Model of an ion on its second red and first blue sidebands with a Kerr term: second level of a sector

A doublet (σz = ±1, σ₊ = σ₋† = |↑⟩⟨↓|) couples to an untruncated oscillator a. In units of a's quantum,
H = a†a + 2.5σz + 0.02a†²a² + 0.2(a²σ₊ + a†²σ₋) + (a†σ₊ + aσ₋).
Enclose the second-lowest eigenvalue E among the states that H connects to |0,↓⟩ (no quanta).

Bounds are rounded outwards (lower ones down, upper ones up). Gaps and percentage errors come from the printed numbers.

a²σ₊ annihilates |0,↓⟩, and a†σ₊ and a†²σ₋ alternately generate |0,↓⟩, |1,↑⟩, |3,↓⟩, |4,↑⟩, |6,↓⟩, …. In this chain d(n) = ⟨n|H|n⟩ and β(n) = ⟨n−1|H|n⟩², counting sites from 0.
|3j,↓⟩: d(2j) = 3j − 2.5 + 0.02(3j)(3j−1) = 0.18j² + 2.94j − 2.5, β(2j) = 0.04(3j)(3j−1).
|3j+1,↑⟩: d(2j+1) = (3j+1) + 2.5 + 0.02(3j+1)(3j) = 0.18j² + 3.06j + 3.5, β(2j+1) = 3j+1.
Thus d = −2.5, 3.5, 0.62, 6.74, 4.1, 10.34, 7.94, 14.3, … and β = 0, 1, 0.24, 4, 1.2, 7, 2.88, 10, ….

For any weight q > 0, a link can lower the energy by at most qψ(n)² + (β/q)ψ(n−1)², by a completed square. So H ≥ diag R, with R(n) = d(n) − q(n) − β(n+1)/q(n+1) and q(0) = 0. For the tail, q(2j) = 0.5(3j) and q(2j+1) = 1.25(3j+1) give
R(2j) = 0.18j² + 2.94j − 2.5 − 0.5(3j) − 0.8 = 0.18j² + 1.44j − 3.3,
R(2j+1) = 0.18j² + 3.06j + 3.5 − 1.25(3j+1) − 0.08(3j+2) = 0.18j² − 0.93j + 2.09.
Beyond site 6, R(n) ≥ R(7) = 0.92 ≥ x = −0.061, so there the pivots of H − x, eliminated inwards by p(n) = d(n) − x − β(n+1)/p(n+1), are at least q(n). From q(7) = 12.5, rounding down:
p(6): 8.001 − 10/12.5 → 7.201
p(5): 10.401 − 2.88/7.201 → 10.001
p(4): 4.161 − 7/10.001 → 3.461
p(3): 6.801 − 1.2/3.461 → 6.454
p(2): 0.681 − 4/6.454 → 0.061
p(1): 3.561 − 0.24/0.061 → −0.374
p(0): −2.439 + 1/0.374 → 0.234
With one negative pivot, Sylvester's law of inertia allows at most one level below x, so E ≥ −0.061.

Cutting the chain after site 6 can only raise each level (Ritz). At x = −0.059, rounding up:
p(6): 7.999 → 7.999
p(5): 10.399 − 2.88/7.999 → 10.039
p(4): 4.159 − 7/10.039 → 3.462
p(3): 6.799 − 1.2/3.462 → 6.453
p(2): 0.679 − 4/6.453 → 0.06
p(1): 3.559 − 0.24/0.06 → −0.441
p(0): −2.441 + 1/0.441 → −0.173
Two are negative, so E < −0.059.

Likewise, with more digits and enough sites to converge, for levels 1 to 3:
level | uncoupled | lower | upper
1 | −2.5 | −2.6645 | −2.6644
2 | 0.62 | −0.0603 | −0.0602
3 | 3.5 | 2.8511 | 2.8512
Levels 1 and 2 stay at least 2.60 apart.

Levels 1 to 3 have the mean spacing D ≈ 2.76. Each row is a separate certificate, whose pivots keep more digits than the worked ones.
last site kept | lower (pivots) | upper (chain cut there) | gap/D | time
1 | −1.68 (tail) | 3.67 | 1.9 | 3 ms
2 | −0.24 | 0.55 | 0.29 | 3 ms
3 | −0.065 | −0.031 | 0.012 | 4 ms
5 | −0.06042 | −0.06004 | 1.4e-4 | 4 ms
6 | −0.060272 | −0.060247 | 9.1e-6 | 4 ms
8 | −0.060269032 | −0.060268980 | 1.9e-8 | 4 ms
(tail): set by the least R further out.

The uncertified eigenvector's largest weights are 89.0% on |3,↓⟩ and 8.5% on |4,↑⟩, with ⟨a†a⟩ ≈ 3.08 and ⟨σz⟩ ≈ −0.801. Second-order perturbation theory about site 2 gives 0.62 − 0.24/2.88 − 4/6.12 ≈ −0.117, which is too low by 2.1% of D.